Is there a gap in a four-state chain with the moves 10 ↔ 32 and 13 ↔ 31?

Each site of an infinite chain has the states |0⟩, |1⟩, |2⟩, |3⟩, and H = Σhᵢ, where hᵢ acts on 2 consecutive sites as P₁ + P₂, with orthogonal projectors on
P₁: |10⟩ − 2|32⟩
P₂: |13⟩ − 2|31⟩
Bound Δ, the infimum of the positive spectrum over all finite defects and domain walls between zero-energy states.

All bounds are rounded outwards (lower ones down, upper ones up). The percentage after “at least” comes from the printed bounds, and is rounded down.

The moves conserve the counts N(1) + N(2) and N(1) + N(3). Up to period 3, the repeating patterns on which no term acts are 0, 1, 2, 3, 02, 03, 12, 002, 003, 012, 022, 023, 033, 112 and 122.

Upper bounds. H maps a finite defect in such patterns only to other shapes and positions of it, and any positive level among these is at least Δ (z is the Bloch phase per step, tried at ±1). A search of hundreds of defects for low levels gave these examples:
- …000 1 000… and …000 32 000… form a closed class, which stays in place. On it 5H = [[1,−2], [−2,4]]. Here there is 1 zero mode, and the next level is 1.
- …000 11 000…, …000 132 000… and …000 312 000… form a closed class, which stays in place. On it 5H = [[1,−2,0], [−2,5,−2], [0,−2,4]]. Here there is 1 zero mode, and the next level is 3/5.
- …111 3 111… only hops, in steps of 1. On it 5H = 5 − 2z − 2z⁻¹. At z = 1 this is 1/5.

On 3 sites, h₁+h₂ splits the strings on which it acts into connected classes:
010 032 (and 7 more with this spectrum): [[1,−2], [−2,4]]/5, eigenvalues 0, 1
110 132 312 (and 3 more with this spectrum): [[1,−2,0], [−2,5,−2], [0,−2,4]]/5, eigenvalues 0, 3/5, 7/5

Lower bounds. Let εₘ be the least nonzero level of m consecutive terms with open ends. Terms more than 1 apart commute, so their products are ≥ 0, and ‖h‖ ≤ 1. Squaring the block and adding its translates, as Knabe did, then gives Δ ≥ (mεₘ − 1)/(m − 1). A semidefinite program also finds a γ for which H² − γH splits into positive m-term pieces and positive distant products, so Δ ≥ γ.
m | largest matrix | εₘ ≥ | in the class of | Knabe | unknowns in the program | γ | seconds
2 | 3 | 3/5 | 110 | 1/5 | 2 | 0.200000 | 0.03
3 | 6 | 0.4343 | 1110 | 0.151 | – | not run | 0.01
4 | 10 | 0.3527 | 11110 | 0.136 | – | not run | 0.04
5 | 20 | 0.3071 | 111110 | 0.133 | – | not run | 0.1

A short certificate, checked exactly, is M = {h₁,h₂} + ΣᵢΣ_P aᵢ(P) Pᵢ ≥ 0, where h = ΣP:
projector | a₁, a₂ | 1 − Σa
P₁ | 1/3, 7/15 | 1/5
P₂ | 2/5, 2/5 | 1/5
The anticommutators have total weight 1 at distance 1, as in H², and farther terms commute and have products ≥ 0. So the translates of M add up to at most H² − (1/5)H, and Δ ≥ 1/5. On each class of connected states on which a term acts, M is
010 032 (and 1 more with this spectrum): [[7,−14], [−14,28]]/75, eigenvalues 0, 7/15
013 031 (and 1 more with this spectrum): [[2,−4], [−4,8]]/25, eigenvalues 0, 2/5
100 320 (and 3 more with this spectrum): [[1,−2], [−2,4]]/15, eigenvalues 0, 1/3
110 132 312 (and 1 more with this spectrum): [[7,−20,12], [−20,58,−36], [12,−36,24]]/75, characteristic polynomial x(1875x² − 2225x + 42), eigenvalues 0, 0.0192, 1.17
113 131 311 (and 1 more with this spectrum): [[2,−6,4], [−6,18,−12], [4,−12,8]]/25, eigenvalues 0 (×2), 28/25

The certificate meets the last defect's level, so Δ = 1/5 exactly. The level ε₅ exceeds Δ by at least 53%.